Error bounds on the occupation of π₄ in isothiazole

Isothiazole, C₃H₃NS, is the planar ring S–N–CH–CH–CH, numbered 1 to 5 in that order. The ring atoms lie on a circle in the yz plane, with z pointing from its centre to S1 and numbers increasing from +z towards +y, and outside bonds are radial. It has S1–N2 = 1.67, N2–C3 = 1.32, C3–C4 = 1.43, C4–C5 = 1.38, C5–S1 = 1.72 and C–H = 1.09 Å. Ĥ is the Coulomb Hamiltonian of 6 π electrons (38 more are frozen) in 5 orbitals: π₁² π₂² π₃² of Hartree–Fock (RHF) in cc-pVDZ, and the 2 virtual π combinations closest to the STO-3G space. Its rounded integrals define a finite-basis problem, not the continuum one. Energies are in mEh, with totals counted from E(RHF) = −567.306 Eh. The Fock levels are π₁ −558, π₂ −375 (36% on C5), π₃ −352 (50% on S1), π₄ 188 (33% on C5) and π₅ 335 (38% on C4). Percentages are uncertified weights of orbitals on atoms and, below, of vectors in excitations i → a of the RHF determinant (only the largest are listed).

ψ is the lowest of 50 ¹A′ states (in Cs), and A is the occupation of π₄, the number of electrons in that orbital. Operators are projected on these states. Atomic orbitals are the valence STO-3G functions, projected on the active orbitals and Löwdin-orthogonalized. Enclose ⟨A⟩ in ψ from the means E, a and standard deviations σ, Δ of Ĥ, A in trial states φ: the normalized Møller–Plesset wavefunctions through a given order. A sharp floor under the second level may be used. Bounds are rounded outwards. Widths are taken from the printed bounds; other table entries, intermediate steps and diagnostics use unrounded values.

As an exception, ratios quoted in the text come from the printed numbers. Bounds on sin θ are rounded up, and the worst-case cos θ down.

The one-electron matrix of A has the rounded eigenvalues 0 (×4), 1. Filling the unrounded ones from either end with 3 pairs gives A₋ = 0 ≤ A ≤ A₊ = 2. The determinant is an eigenstate of A, with Δ = 0, and its σ² = 197² is 20% π₁ π₂ → π₄ π₅, 20% π₂² → π₄² and 13% π₂ π₃ → π₄ π₅. The second ¹A′ level (65% π₃ → π₄), rounded down, is β = 236. A verified Cholesky factorization of Ĥ − β plus a rank-one term proves that only ψ lies below it (this step needs the whole matrix, and is not timed below).

Write ψ = φ cos θ + χ sin θ, with χ ⊥ φ. Any admixture of levels above β adds to the spread of φ's energy, so (Temple, Eckart) tan θ ≤ σ/(β − E), which for order 1 is 83.63/(236 + 39.9): at worst, sin θ = 0.291 and cos θ = 0.9567. If B ⪰ 0 has mean b in φ, Cauchy–Schwarz gives ⟨B⟩ ≥ ⟨ψ|B|φ⟩²/b ≥ (b cos θ − Δ sin θ)²/b for a positive bracket (Weinhold). Here a = 0.028 and Δ = 0.2176. For B = A the bracket is 0.028×0.9567 − 0.2176×0.291 = −0.037, which adds nothing to A₋. For B = 2 − A the bracket is 1.972×0.9567 − 0.2176×0.291 = 1.823, so ⟨A⟩ ≤ 2 − 1.823²/1.972 ≈ 0.32.

The same steps for each trial state, with the milliseconds taken to find it, give:
φ | dimension | ms | E | σ | a | Δ | sin θ ≤ | lower | upper
RHF | 1 | <0.1 | 0.0 | 197 | 0.000 | 0 | 0.641 | A₋ | 0.83
order 1 | 28 | <0.1 | −39.9 | 83.6 | 0.028 | 0.218 | 0.291 | A₋ | 0.32
order 2 | 50 | <0.1 | −47.3 | 41.7 | 0.053 | 0.297 | 0.146 | A₋ | 0.18
order 3 | 50 | 0.1 | −49.2 | 21.8 | 0.068 | 0.333 | 0.0764 | 0.02 | 0.13
order 4 | 50 | 0.1 | −49.7 | 11.4 | 0.076 | 0.350 | 0.0400 | 0.050 | 0.107
order 6 | 50 | 0.2 | −49.8 | 2.98 | 0.082 | 0.362 | 0.0105 | 0.074 | 0.090
order 8 | 50 | 0.2 | −49.8 | 0.700 | 0.0834 | 0.365 | 0.00245 | 0.0816 | 0.0852

The width at order 8 is 4.3% of 0.0837, the distance from RHF's 0 to the uncertified true 0.0837.

Diagonalization (uncertified) gives E₀ = −49.84 and ⟨A⟩ = 0.08370, and locates the slack. For some of the trial states, the table compares the bound on sin θ that an exact E₀ would allow with the true value, and then shows what the error χ is made of and how much it changes ⟨A⟩:
φ | E − E₀ | Eckart's √((E − E₀)/(β − E₀)) | true sin θ | χ | cosine of χ and (A − a)φ | linear term, sin 2θ ⟨χ, Aφ⟩ | ⟨A⟩ − a
order 1 | 10 | 0.19 | 0.12 | 85% doubles | 0.69 | 0.037 | 0.056
order 2 | 2.5 | 0.094 | 0.064 | 74% doubles | 0.66 | 0.025 | 0.030
order 3 | 0.67 | 0.049 | 0.034 | 66% doubles | 0.63 | 0.014 | 0.016
order 4 | 0.18 | 0.025 | 0.017 | 60% doubles | 0.60 | 0.0074 | 0.0078
order 6 | 0.011 | 0.0063 | 0.0043 | 54% doubles | 0.54 | 0.0017 | 0.0017

At order 2, the bound on sin θ is 2.3 times the truth: it allows for an error only 286 above E₀, while the root-mean-square excitation is 650.

With order 8's sin θ ≤ 0.00245, other observables are bounded too:
observable | range | RHF | a | Δ | lower | upper
spatial extent, Σr² over the 6 active electrons, about the centre of nuclear charge (in a₀²) | [51.81, 59.78] | 57.309 | 57.245 | 1.19 | 57.239 | 57.252
C5–S1 π bond order, ½(u†v + v†u) summed over spin, for their atomic p_x orbitals u and v | [−1, 1] | 0.4668 | 0.4295 | 0.442 | 0.4273 | 0.4317